Ising complete graph of five spins with a mode that reaches two spins

With Pauli matrices X, Y, Z, and no cut-off on the quanta, whose energy is the unit,
H = h + a†a + gV(a + a†), g = 0.6,
h = 0.5(Z₁ + Z₂ + Z₃ + Z₄ + Z₅) − 0.5(Z₁Z₂ + Z₁Z₃ + Z₁Z₄ + Z₁Z₅ + Z₂Z₃ + Z₂Z₄ + Z₂Z₅ + Z₃Z₄ + Z₃Z₅ + Z₄Z₅),
V = X₁ + X₄.
Enclose the lowest energy E.

Bounds, which may include a small safety margin, are rounded outwards (lower ones down, upper ones up). Gaps come from the printed numbers.

h has the lowest level −7.500. With |A|² = A†A, dropping |a + gV|² leaves h − 0.36V² ≥ −8.285, where
V² = 2 + 2X₁X₄.
The bound ignores the commutators
C = [h, V] = i(Y₁ + Y₄) − i(Y₁Z₂ + Y₁Z₃ + Y₁Z₄ + Z₁Y₄ + Y₁Z₅ + Z₂Y₄ + Z₃Y₄ + Y₄Z₅),
D = [V, C] = −2(Z₁ + Z₄) + 2(Z₁Z₂ + Z₁Z₃ + Z₁Z₅ + Z₂Z₄ + Z₃Z₄ + Z₄Z₅) − 4(Y₁Y₄ − Z₁Z₄),
C†C = 10 − 2(Z₁ + Z₄) − 4(Z₂ + Z₃ + Z₅) + 2(Z₁Z₂ + Z₁Z₃ + X₁X₄ + Z₁Z₅ + Z₂Z₄ + Z₃Z₄ + Z₄Z₅) + 8Y₁Y₄ + 4(Z₂Z₃ + Z₂Z₅ + Z₃Z₅) − 4(Y₁Z₂Y₄ + Y₁Z₃Y₄ + Y₁Y₄Z₅) + 4(Y₁Z₂Z₃Y₄ + Y₁Z₂Y₄Z₅ + Y₁Z₃Y₄Z₅).

Eigenstates have ⟨[H, Va]⟩ = ⟨(C − V)a − gV²⟩ = 0. Adding cg times this and its adjoint turns the square into |a + g(1 − c)V − gcC|², and leaves h − g²[(1 + c²)V² − c(1 − c)D + c²C†C]. Its lowest level, a lower bound on E for any c, is at least −7.977 at c = 0.05, −7.793 at 0.1, −7.738 at 0.15, −7.818 at 0.2 and −8.045 at 0.25 (near the best of eleven values tried, 7 ms in all). For c = 0.15 the operator is
h − 0.3681V² + 0.0459D − 0.0081C†C = −0.8172 + 0.4244(Z₁ + Z₄) + 0.5324(Z₂ + Z₃ + Z₅) − 0.4244(Z₁Z₂ + Z₁Z₃ + Z₁Z₅ + Z₂Z₄ + Z₃Z₄ + Z₄Z₅) − 0.7524X₁X₄ − 0.2484Y₁Y₄ − 0.3164Z₁Z₄ − 0.5324(Z₂Z₃ + Z₂Z₅ + Z₃Z₅) + 0.0324(Y₁Z₂Y₄ + Y₁Z₃Y₄ + Y₁Y₄Z₅) − 0.0324(Y₁Z₂Z₃Y₄ + Y₁Z₂Y₄Z₅ + Y₁Z₃Y₄Z₅).

The adiabatic bound works with the coordinate q = (a + a†)/2 instead. The zero-point energy of an oscillator of frequency κ gives a†a ≥ (1 − κ²)q² − (1 − κ)/2, and what is left can be minimized at each q. The lowest level of h + 1.2qV is concave in q, so it lies above its chords, and its slope is at most 2.4 in size. At q = 0, ±0.2, …, ±1.4 it is at least −7.501, −7.524, −7.592, −7.705, −7.859, −8.053, −8.282, −8.542. With κ = 0.6 the worst piece is −7.501 − 0.115q + 0.64q² − 0.2, at q ≈ 0.090, so E ≥ −7.707. A finer and wider grid gives −7.676 at κ = 0.65, and a coherent state at q = 0 gives E ≤ −7.499.

Ritz gives −7.619 with 1 quantum, −7.6375 with 2 and −7.64192 with 4. From below, E ≥ x if every 32×32 pivot Fₙ = h + n − x − (n + 1)g²VFₙ₊₁⁻¹V is positive, where a completed square shows Fₙ ≥ n/2 for large n. With that and Ritz at 19 quanta, E is in [−7.6420301, −7.6420300] (40 ms). Relative to the shift from h's level (≈ 0.142) the gaps are 453% (square), 68% (commutator) and 24% (adiabatic).

uncertified means | h | V² | D | C†C
lowest level at c = 0 | −7.44 | 2.35 | 20.46 | 44.43
at c = 0.15 | −7.48 | 2.18 | 20.30 | 47.21
Ritz state, with ⟨a†a⟩ ≈ 0.056 | −7.35 | 2.13 | 19.35 | 49.31

As g varies, with the lower bounds on the left:
g | square | commutator (c) | adiabatic (κ) | E | coherent state
0.15 | −7.546 | −7.514 (0.15) | −7.511 (0.98) | [−7.508, −7.507] | −7.499
0.3 | −7.685 | −7.557 (0.15) | −7.541 (0.92) | [−7.532, −7.531] | −7.499
0.45 | −7.926 | −7.630 (0.15) | −7.591 (0.82) | [−7.574, −7.573] | −7.499
0.6 | −8.285 | −7.738 (0.15) | −7.676 (0.65) | [−7.643, −7.642] | −7.499
0.9 | −9.436 | −8.093 (0.15) | −8.167 (0.15) | [−7.976, −7.975] | −7.703
1.2 | −11.309 | −10.117 (0.05) | −10.017 (0.05) | [−9.573, −9.572] | −9.528